The vorticity at which a superconducting disc nucleates in a non-uniform field

The linearized Ginzburg–Landau operator H = (−i∇ − A)² − 6r² acts on the continuum disc r < 1, with ∂ψ/∂r = 0 at r = 1. The field is B = 8 + 4r², so A_φ = 4r + r³. Which angular factor e^(imφ) has the lowest level E, and what is E?

Bounds are rounded outwards (lower ones down, upper ones up). Gaps come from the printed numbers.

The enclosed flux is Φ = 4r² + r⁴ quanta, and sector m has the potential (m − Φ)²/r² − 6r². Since 0 ≤ Φ ≤ 5, any m < 0 or m > 5 has a higher potential everywhere than the nearer of those two, and can't be lowest. Put x = r² and write the radial function as r^|m| f(x). For f > 0 obeying the boundary conditions, a sector's lowest level lies within the range of Hf/f (Barta). When its numerator and denominator are expanded in x^j(1 − x)^(n − j), with n the larger degree, Hf/f is a weighted mean of the ratios of their coefficients. Numerical solutions suggest separating the sectors at 1.29.

m = 3: Hf = −4x f″ − 16f′ − (24 − 4x − 8x² − x³)f, with f′(1) = −(3/2)f(1).
  f = 20 − 31x + 21x² − 7x³ + x⁴, f′ = −31 + 42x − 21x² + 4x³,
  Hf/f = (16 − 16x + 36x² − 88x³ + 85x⁴ − 31x⁵ + x⁶ + x⁷)/(20 − 31x + 21x² − 7x³ + x⁴).
The ratios are 16/20 ≈ 0.80, 96/109 ≈ 0.88, 276/255 ≈ 1.08, 412/333 ≈ 1.24, 333/263 ≈ 1.27, 152/126 ≈ 1.21, 38/34 ≈ 1.12, 4/4 ≈ 1.00, all below 1.29.

m = 0: Hf = −4x f″ − 4f′ + (10x + 8x² + x³)f, with f′(1) = 0.
  f = 3 − 4x + 2x², f′ = −4 + 4x,
  Hf/f = (16 − 2x − 16x² − 9x³ + 12x⁴ + 2x⁵)/(3 − 4x + 2x²).
The ratios are 16/3 ≈ 5.33, 78/11 ≈ 7.09, 136/16 ≈ 8.50, 91/12 ≈ 7.58, 18/5 ≈ 3.60, 3/1 ≈ 3.00, all above 1.29.

m = 1: Hf = −4x f″ − 8f′ − (8 − 8x − 8x² − x³)f, with f′(1) = −½f(1).
  f = 6 − 8x + 5x² − x³, f′ = −8 + 10x − 3x²,
  Hf/f = (16 − 8x − 8x² − 10x³ + 24x⁴ − 3x⁵ − x⁶)/(6 − 8x + 5x² − x³).
The ratios are 16/6 ≈ 2.67, 88/28 ≈ 3.14, 192/55 ≈ 3.49, 198/59 ≈ 3.36, 106/37 ≈ 2.86, 39/13 ≈ 3.00, 10/2 ≈ 5.00, all above 1.29.

m = 2: Hf = −4x f″ − 12f′ − (16 − 6x − 8x² − x³)f, with f′(1) = −f(1).
  f = 62 − 91x + 64x² − 23x³ + 4x⁴, f′ = −91 + 128x − 69x² + 16x³,
  Hf/f = (100 − 220x + 306x² − 298x³ + 219x⁴ − 96x⁵ + 9x⁶ + 4x⁷)/(62 − 91x + 64x² − 23x³ + 4x⁴).
The ratios are 100/62 ≈ 1.613, 480/343 ≈ 1.399, 1086/820 ≈ 1.324, 1432/1102 ≈ 1.299, 1187/902 ≈ 1.316, 633/451 ≈ 1.404, 192/128 ≈ 1.500, 24/16 ≈ 1.500, all above 1.29.

m = 4: Hf = −4x f″ − 20f′ − (32 − 2x − 8x² − x³)f, with f′(1) = −2f(1).
  f = 7 − 13x + 11x² − 5x³ + x⁴, f′ = −13 + 22x − 15x² + 4x³,
  Hf/f = (36 − 98x + 98x² − 43x³ + 33x⁴ − 27x⁵ + 3x⁶ + x⁷)/(7 − 13x + 11x² − 5x³ + x⁴).
The ratios are 36/7 ≈ 5.14, 154/36 ≈ 4.28, 266/80 ≈ 3.33, 237/100 ≈ 2.37, 141/76 ≈ 1.86, 80/35 ≈ 2.29, 30/9 ≈ 3.33, 3/1 ≈ 3.00, all above 1.29.

m = 5: Hf = −4x f″ − 24f′ − (40 − 8x² − x³)f, with f′(1) = −(5/2)f(1).
  f = 19 − 36x + 26x² − 7x³, f′ = −36 + 52x − 21x²,
  Hf/f = (104 − 16x − 216x² + 11x³ + 172x⁴ − 30x⁵ − 7x⁶)/(19 − 36x + 26x² − 7x³).
The ratios are 104/19 ≈ 5.47, 608/78 ≈ 7.79, 1264/131 ≈ 9.65, 1067/117 ≈ 9.12, 309/60 ≈ 5.15, 27/17 ≈ 1.59, 18/2 ≈ 9.00, all above 1.29.

So the ground state has m = 3. Polynomials fitted to flatten Hf/f about the numerical energies, checked exactly, for it and for m = 2, which lies about 0.278 higher:
degree | E ≥ | E ≤ | m = 2 level ≥ | ≤ | E's gap/splitting | seconds
3 | 0.67 | 1.57 | 1.08 | 1.72 | 3.2 | 0.01
4 | 1.117 | 1.138 | 1.391 | 1.421 | 0.076 | 0.02
6 | 1.1260 | 1.1271 | 1.40449 | 1.40534 | 0.0040 | 0.03
8 | 1.1265297 | 1.1265346 | 1.4049089 | 1.4049117 | 1.8e-5 | 0.03
11 | 1.1265321913 | 1.1265321927 | 1.40491029705 | 1.40491029742 | 5.0e-9 | 0.05

The candidate sectors' lowest levels are about 6.167 (m = 0), 3.357 (m = 1), 1.405 (m = 2), 1.127 (m = 3), 2.790 (m = 4) and 6.494 (m = 5). The commutator bound H ≥ B − 6r² would claim 6, which is false here: it omits a boundary term.

The lowest sector as B is scaled:
factor | m | lower | upper
0.3 | 0 | −2.0905 | −2.0904
0.55 | 1 | −1.2381 | −1.2380
0.85 | 2 | 0.2374 | 0.2375
1 | 3 | 1.1265 | 1.1266
1.1 | 3 | 1.5520 | 1.5521